Quantum Max Cut on the Frucht graph, with weights

On 12 qubits, hᵢⱼ = (1 − SWAPᵢⱼ)/2 projects on a singlet. Bound the top eigenvalue λ of Σ w hᵢⱼ over the 18 edges:
w = 3 on 5–10, 9–12, 11–12
w = 2 on 1–2, 1–8, 2–8, 3–4, 3–9, 4–5, 5–6, 6–7, 7–11, 9–10
w = 1 on 1–7, 2–3, 4–10, 6–11, 8–12

Bounds are rounded outwards (lower ones down, upper ones up). Percentages come from the printed bounds, and the share of λ that the matching achieves is rounded down.

Any state's score bounds λ from below. A maximum cut, {1,3,6,10,12} | {2,4,5,7,8,9,11}, misses 2–8, 4–5, 7–11, and scores 28/2 as a product state. Singlets on the matching 1–2, 3–9, 5–10, 6–7, 11–12 leave 1/4 on the other edges, and score 12 + 22/4 = 17.5.

From above, a star of d edges has Σh ≤ (d+1)/2, so the positive parts of 2⟨h⟩ − 1 form a fractional matching. Its dual, yᵢ + yⱼ ≥ w with y = 5/2 on {12}, 3/2 on {3,5,7,10}, 1 on {1,2,8} and 1/2 on {4,6,9,11}, gives λ ≤ (34 + 13.5)/2 = 23.75.

Squares of Hermitian operators are nonnegative, and expand by h² = h and {hᵢⱼ, hᵢₖ} = (hᵢⱼ + hᵢₖ − hⱼₖ)/2.
  (7 − 2h₂,₃ − 5h₃,₄ − 3h₃,₉)² = 49 − 16h₂,₃ − 32.5h₃,₄ − 22.5h₃,₉ − 5h₂,₄ − 3h₂,₉ − 7.5h₄,₉, weight 3
  (5 − 2h₄,₅ − 3(h₅,₆ + h₅,₁₀))² = 25 − 10h₄,₅ − 13.5(h₅,₆ + h₅,₁₀) − 3(h₄,₆ + h₄,₁₀) − 4.5h₆,₁₀, weight 7
  (2 − (h₁,₇ + h₆,₇ + h₇,₁₁))² = 4 − 2(h₁,₇ + h₆,₇ + h₇,₁₁) − 0.5(h₁,₆ + h₁,₁₁ + h₆,₁₁), weight 24
  (4 − h₃,₉ − 3h₉,₁₀ − 2h₉,₁₂)² = 16 − 4.5h₃,₉ − 10.5h₉,₁₀ − 8h₉,₁₂ − 1.5h₃,₁₀ − h₃,₁₂ − 3h₁₀,₁₂, weight 7
  (6 − h₄,₁₀ − 4(h₅,₁₀ + h₉,₁₀))² = 36 − 7h₄,₁₀ − 22(h₅,₁₀ + h₉,₁₀) − 2(h₄,₅ + h₄,₉) − 8h₅,₉, weight 1
  (5 − h₈,₁₂ − 2h₉,₁₂ − 4h₁₁,₁₂)² = 25 − 6h₈,₁₂ − 11h₉,₁₂ − 18h₁₁,₁₂ − h₈,₉ − 2h₈,₁₁ − 4h₉,₁₁, weight 8
  (3 − 2(h₁,₂ + h₁,₈ + h₂,₈))² = 9 − 6(h₁,₂ + h₁,₈ + h₂,₈), weight 16
  (3 − 2(h₄,₅ + h₄,₁₀ + h₅,₁₀))² = 9 − 6(h₄,₅ + h₄,₁₀ + h₅,₁₀), weight 4
  (3 − 2(h₆,₇ + h₆,₁₁ + h₇,₁₁))² = 9 − 6(h₆,₇ + h₆,₁₁ + h₇,₁₁), weight 8
The weighted sum is ≥ 0, with constant 3×49 + 7×25 + 24×4 + 7×16 + 36 + 8×25 + 16×9 + 4×9 + 8×9 = 1018. Dropping non-edges, each coefficient of −h should reach 48w:
  1–2: 16×6 = 96
  1–7: 24×2 = 48
  1–8: 16×6 = 96
  2–3: 3×16 = 48
  2–8: 16×6 = 96
  3–4: 3×32.5 = 97.5
  3–9: 3×22.5 + 7×4.5 = 99
  4–5: 7×10 + 2 + 4×6 = 96
  4–10: 7×3 + 7 + 4×6 = 52
  5–6: 7×13.5 = 94.5, short by 1.5
  5–10: 7×13.5 + 22 + 4×6 = 140.5, short by 3.5
  6–7: 24×2 + 8×6 = 96
  6–11: 24×0.5 + 8×6 = 60
  7–11: 24×2 + 8×6 = 96
  8–12: 8×6 = 48
  9–10: 7×10.5 + 22 = 95.5, short by 0.5
  9–12: 7×8 + 8×11 = 144
  11–12: 8×18 = 144
Since h ≤ 1, λ ≤ (1018 + 5.5)/48 < 21.3230.

Diagonalization certifies 19.5078 ≤ λ ≤ 19.5079. Measured from the lower end, the stars are 22% off and these squares 9.3%. At level k of a hierarchy, a semidefinite program finds the best sum of squares of degree-k polynomials in Paulis or swaps:
  Pauli level 1 (66 moments): λ ≤ 26.5949, 36% off
  swap level 1 (1551 moments, 1 s): λ ≤ 20.1636, 3.4% off
  Pauli level 2 (1551 moments, 2 s): λ ≤ 19.7705, 1.3% off

Uncertified ⟨h⟩ at swap level 1 (in brackets, the top eigenstate): 0.49 (0.29) on 1–2, 0.69 (0.89) on 1–7, 0.40 (0.26) on 1–8, 0.53 (0.38) on 2–3, 0.62 (0.94) on 2–8, 0.80 (0.91) on 3–4, 0.52 (0.45) on 3–9, 0.45 (0.30) on 4–5, 0.32 (0.41) on 4–10, 0.73 (0.76) on 5–6, 0.64 (0.62) on 5–10, 0.62 (0.49) on 6–7, 0.28 (0.44) on 6–11, 0.54 (0.35) on 7–11, 0.45 (0.36) on 8–12, 0.71 (0.72) on 9–10, 0.63 (0.58) on 9–12, 0.78 (0.83) on 11–12. The relaxation puts 12.075 on the 36 pairs within {3…7,9,10,11,12}, where a total spin ≥ 1/2 allows (9 − 1)(9 + 3)/8 = 12. That constraint alone gives 20.1567, closing 1% of the gap.

By the printed squares alone, the matching achieves 17.5/21.3230 ≥ 82.0% of λ.